Density-matrix conditions for butalene in the Hubbard model

The molecule is C₆H₄, with the SMILES C1=CC2=C1C=C2. Its six carbons, numbered in that order, have one π orbital each, and the seven bonds are 1–2–3–4–5–6, 1–4 and 3–6. The Hamiltonian is H = −t Σ hᵢⱼ + U Σ nᵢ↑nᵢ↓, where hᵢⱼ = Σσ (c†ᵢσ cⱼσ + h.c.) hops along a bond. Here t = 1 and U = 4, so energies are in units of t.

We bound E₀, the lowest energy of this finite lattice model with six π electrons and any spin, by minimizing ⟨H⟩ under conditions that every two-electron density matrix obeys. The dual solutions are verified in interval arithmetic.

Bounds are rounded outwards (lower ones down, upper ones up, after a tiny safety margin that can shift even round values). Gaps, gains and their percentages come from the printed numbers.

The Hückel levels are ±2.414, ±1 and ±0.414, so six free electrons close a shell below a gap of 0.828. The best determinant found, which breaks spin symmetry with |n↑ − n↓| up to 0.80, gives E₀ ≤ −3.035 and a Lanczos vector of spin 0 over 400 determinants gives E₀ ≤ −3.619, a correlation energy of 0.584.

Averaged over spin rotations and the four permutations of the atoms that preserve H, the one- and two-electron density matrices have 117 distinct entries, which fix ⟨H⟩ and are tied by ⟨Σnᵢ⟩ = 6 and ⟨c†c(Σnᵢ − 6)⟩ = 0. Condition D asks for ⟨A†A⟩ ≥ 0 for every combination A of products cc, which gives blocks of 21 singlet and 15 triplet pairs. Alone, it lets all 15 electron pairs take the ground state of two electrons with the one-body terms divided by 5. That energy is at least −0.8145 for a singlet and −0.6829 for a triplet, so E₀ ≥ 15×(−0.8145) = −12.2175. This puts 5.20 electrons in one orbital.

Q does the same for c†c†, and G for c†c less a constant, with 36 charge and 36 spin operators. T1 and T2 ask for ⟨A†A + AA†⟩ ≥ 0 with A made of ccc or of c†cc, in which three-electron terms cancel; T2 has 216 spin-½ and 90 spin-3/2 operators. Symmetry splits the blocks further.

conditions | largest block | seconds | E₀ ≥ | gap/correlation energy
DQ | 8 | 0.1 | −4.735 | 191%
DG | 10 | 0.2 | −3.870 | 43%
DQG | 10 | 0.2 | −3.833 | 37%
DQG + T1 | 18 | 0.4 | −3.713 | 16%
DQG + T2 terms within a bond | 14 | 0.3 | −3.833 | 37%
DQG + T2 terms on any two atoms | 26 | 0.4 | −3.748 | 22%
DQG + T1 + T2 | 56 | 1.7 | −3.665 | 7.9%

The optima found violate the missing conditions by these lowest eigenvalues, for A with a unit vector of coefficients over distinct products of spin orbitals.

optimum | Q (singlet, triplet) | G (charge, spin) | T1 (spin ½, 3/2) | T2 (spin ½, 3/2)
D | −1.7, −1.7 | −2.0, −10 | −1.9, −1.9 | −10, −10
DQ | imposed | −0.47, −0.46 | −0.17, −0.12 | −0.54, −0.48
DG | −0.055, −0.0073 | imposed | −0.054, −0.027 | −0.073, −0.039
DQG | imposed | imposed | −0.035, −0.021 | −0.046, −0.035
DQG + T1 | imposed | imposed | imposed | −0.014, −0.013

A most violated T2 operator at the DQG optimum has 6%, 52% and 42% of its weight on one, two and three atoms. Of the 0.168 that T1 and T2 gain together, T1 alone brings 71% and T2 within bonds 0%. Taking one block out of DQG lowers its unrounded bound by 0.205 for G's spin block, 0.104 for G's charge block, 0.032 for D's singlets and 0.032 for Q's singlets, and by under 0.001 for D's triplets or Q's triplets. Some of the uncertified optimal moments compare with the symmetry-averaged trial state's as follows.

moment | DQ | DQG | all five | trial state
⟨n₁↑n₁↓⟩ | 0.064 | 0.085 | 0.091 | 0.093
⟨n₃↑n₃↓⟩ | 0.069 | 0.091 | 0.099 | 0.101
⟨h₁₂⟩ | 0.815 | 0.880 | 0.883 | 0.882
⟨h₁₄⟩ | 1.150 | 0.948 | 0.942 | 0.947
⟨h₃₄⟩ | 0.084 | 0.376 | 0.381 | 0.363
⟨S₁·S₂⟩ | −0.341 | −0.284 | −0.308 | −0.314
⟨S₁·S₄⟩ | −0.619 | −0.333 | −0.344 | −0.347
⟨S₃·S₄⟩ | −0.022 | −0.119 | −0.169 | −0.180
natural occupation 2 | 1.769 | 1.698 | 1.677 | 1.681
natural occupation 3 | 1.769 | 1.486 | 1.467 | 1.478
natural occupation 4 | 0.231 | 0.514 | 0.531 | 0.522
natural occupation 5 | 0.231 | 0.302 | 0.322 | 0.319

As U varies, the first three rungs give these lower bounds.

U | best determinant | trial spin | E₀ ≤ | DQ | DG | DQG | last gap/correlation energy
−4 | −15.035 | 0 | −15.619 | −60.001 | −15.851 | −15.823 | 35%
1 | −6.156 | 0 | −6.281 | −6.505 | −6.309 | −6.301 | 16%
2 | −4.721 | 0 | −5.159 | −5.741 | −5.258 | −5.235 | 17%
4 | −3.035 | 0 | −3.619 | −4.735 | −3.870 | −3.833 | 37%
8 | −1.682 | 0 | −2.177 | −3.602 | −2.493 | −2.462 | 58%
16 | −0.866 | 0 | −1.178 | −2.499 | −1.440 | −1.423 | 79%